The best shape of cluster for the attractive Hubbard model on the tetragonal lattice at n = 1

Spin-½ electrons move on an infinite three-dimensional lattice. The bond vectors, in the lattice basis, are of two types:
  α (in the layers): (1,0,0), (0,1,0), with t = 1
  β (between layers): (0,0,1), with t = 0.7
Each site has six bonds.

  H = −Σ_bonds t T_ij + Σ_sites (U/2) q_i²,

with T_ij = Σ_σ (c†_iσ c_jσ + h.c.) and q_i = n_i − 1. Here U = −8. There is n = 1 electron per site, and e is the ground-state energy per site.

Which of these clusters of seven sites gives the highest lower bound on e? Sites are named by position, so 100 is the site at (1,0,0).
  (a) 000 001 002 003 004 005 010
  (b) 001 002 010 011 021 111 112
  (c) 011 101 110 111 112 121 211
  (d) 001 002 003 010 011 110 111
  (e) 000 001 002 010 100 110 120
  (f) 000 001 010 020 110 120 210
  (g) 000 001 010 020 100 110 120
  (h) 001 010 011 021 101 111 121
  (i) 000 001 010 011 100 101 110

Bounds are rounded outwards (lower ones down, upper ones up). Gaps come from the printed numbers.

Averaging a ground state over the lattice's symmetries keeps its energy and gives equivalent terms equal means. So if a cluster operator h has the same total coefficient, for each type of term, as one cell of H, then e = ⟨h⟩, which is at least the lowest level λ of h over all sectors of particle number and Sᶻ. Particle–hole symmetry makes a chemical potential unnecessary. A cluster's means refer to the lowest state of h, or to a mixture if there are several. A cell has two α bonds and one β bond, so with the sites numbered as listed, equal weights are:
cluster | bonds | shape | weight of a bond (α, β) | of a site
(a) | α 17, β 12 23 34 45 56 | path | 2, 1/5 | 1/7
(b) | α 14 45 46, β 12 34 67 | tree | 2/3, 1/3 | 1/7
(c) | α 14 24 46 47, β 34 45 | star | 1/2, 1/2 | 1/7
(d) | α 15 46 57, β 12 23 45 67 | 4-ring, three dangling sites | 2/3, 1/4 | 1/7
(e) | α 14 15 46 56 67, β 12 23 | 4-ring, three dangling sites | 2/5, 1/2 | 1/7
(f) | α 13 34 35 46 56 57, β 12 | 4-ring, three dangling sites | 1/3, 1 | 1/7
(g) | α 13 15 34 36 47 56 67, β 12 | two 4-rings, one dangling site | 2/7, 1 | 1/7
(h) | α 13 15 34 36 47 56 67, β 23 | two 4-rings, one dangling site | 2/7, 1 | 1/7
(i) | α 13 15 24 26 37 57, β 12 34 56 | three 4-rings | 1/3, 1/3 | 1/7

Upper bounds come from trial states. Uncorrelated sites, filled at random so as to minimize just the on-site terms, have energy −4. A BCS state (on-site pair amplitudes up to 0.44) gives e ≤ −4.5658. Separate rods holding 2/3 of the bonds, in matrix-product states of bond dimension 50, give e ≤ −4.4450. A gap is the distance from a lower bound to −4.5658, relative to the energy −4 + 4.5658 = 0.5658 gained over the uncorrelated sites.

N lists the particle numbers in one optimal mixture, with uncertified probabilities.
cluster | equal weights | optimized weights | gap | N | seconds
(a) | −7.6668 | −6.6638 | 371% | 2 (0.065), 3 (0.083), 4 (0.077), 5 (0.276), 6 (0.096), 7 (0.033), 8 (0.092), 9 (0.039), 10 (0.091), 11 (0.083), 12 (0.065) | 3
(b) | −5.9402 | −5.3524 | 139% | 5 (0.092), 6 (0.610), 7 (0.007), 8 (0.126), 9 (0.165) | 2
(c) | −5.5349 | −4.9967 | 76% | 2 (0.15), 3 (0.02), 4 (0.13), 5 (0.02), 6 (0.17), 7 (0.02), 8 (0.17), 9 (0.02), 10 (0.13), 11 (0.02), 12 (0.15) | 1
(d) | −6.3209 | −5.6602 | 193% | 5 (0.01), 6 (0.40), 7 (0.14), 8 (0.44), 9 (0.01) | 3
(e) | −5.7219 | −5.4631 | 159% | 6 (0.01), 7 (0.03), 8 (0.96) | 1
(f) | −5.9847 | −5.7189 | 204% | 6 (0.435), 7 (0.137), 8 (0.428) | 2
(g) | −5.8053 | −5.4910 | 164% | 6 (0.486), 7 (0.028), 8 (0.485), others (0.001) | 2
(h) | −5.7953 | −5.3213 | 134% | 6 (0.50), 8 (0.50) | 2
(i) | −5.4244 | −5.3018 | 130% | 6 (0.50), 8 (0.50) | 1

Cluster (c) is best after optimization, while with equal weights (i) is best. More bonds do not settle it: (i) has 9, against 6 in (c). Reweighting helps (a) most, by 1.0030.

The weights of (a) round to
  h = −2 T_17 − 0.7 T_12 − 2.75 q_1² + 0.01 q_2² − 1.26 q_7².
With 0, 1, 2, … electrons the lowest levels are about −4.00, −4.51, −6.664, −6.664, −6.664, −6.664, −6.664, −6.664, −6.664, −6.664, −6.664, −6.664, −6.664, −4.51, −4.00. The proved minimum gives e ≥ −6.6644. A separate certificate, not shown, has less rounded coefficients, and its own minimum over all particle numbers gives −6.6638.

The weights of (i) round to
  h = −1.11(T_13 + T_15)/2 − 0.26(T_24 + T_26)/2 − 0.63(T_37 + T_57)/2 − 0.37 T_12 − 0.33(T_34 + T_56)/2 − 1.33 q_1² − 0.53 q_2² − 1.85(q_3² + q_5²)/2 − 0.02(q_4² + q_6²)/2 − 0.27 q_7².
The levels are about −4.00, −4.21, −4.94, −4.98, −5.15, −5.17, −5.302, −5.259, −5.302, −5.17, −5.15, −4.98, −4.94, −4.21, −4.00. The proved minimum gives e ≥ −5.3018.

For (c), h is the sum over rows of the coefficient times the average of the operators.
operators | equal share | mean at equal shares (uncertified) | optimized coefficient, rounded
q_i², total −4:
  q_1², q_2², q_6², q_7² | 4/7 | 0.88 | −0.01
  q_3², q_5² | 2/7 | 0.94 | 0
  q_4² | 1/7 | 0.61 | −3.99
The terms that leave no choice add −2(T_14 + T_24 + T_46 + T_47)/4 − 0.7(T_34 + T_45)/2.
The levels are about −4.00, −4.29, −4.997, −4.997, −4.997, −4.997, −4.997, −4.997, −4.997, −4.997, −4.997, −4.997, −4.997, −4.29, −4.00. The proved minimum gives e ≥ −4.9967. Equal weights let ⟨q_3²⟩ exceed ⟨q_4²⟩ by 0.33, and the optimum brings both to about 0.83.

The gap 0.4309 of (c) splits among the terms of H by the difference of their uncertified means:
term | coefficient per site | mean in the bound | in the best trial state | part of the gap
T_ij on α bonds | −2 | 0.6677 | 0.4211 | 0.493
T_ij on β bonds | −0.7 | 0.4681 | 0.2870 | 0.127
q_i² | −4 | 0.8334 | 0.8807 | −0.189

Two shapes can share H, each adding its own λ. Pairing (c) with (a), (b), (d), (e), (f), (g), (h) or (i) gains nothing at this precision.

Result: −4.9967 ≤ e ≤ −4.5658, a gap of 76%. The lower bound comes from cluster (c), as worked above.

With U tripled, the optimized bounds become (a) −13.2913, (b) −12.4790, (c) −12.3348, (d) −12.6516, (e) −12.5782, (f) −12.7028, (g) −12.5709, (h) −12.4648 and (i) −12.5387, so the lead is unchanged.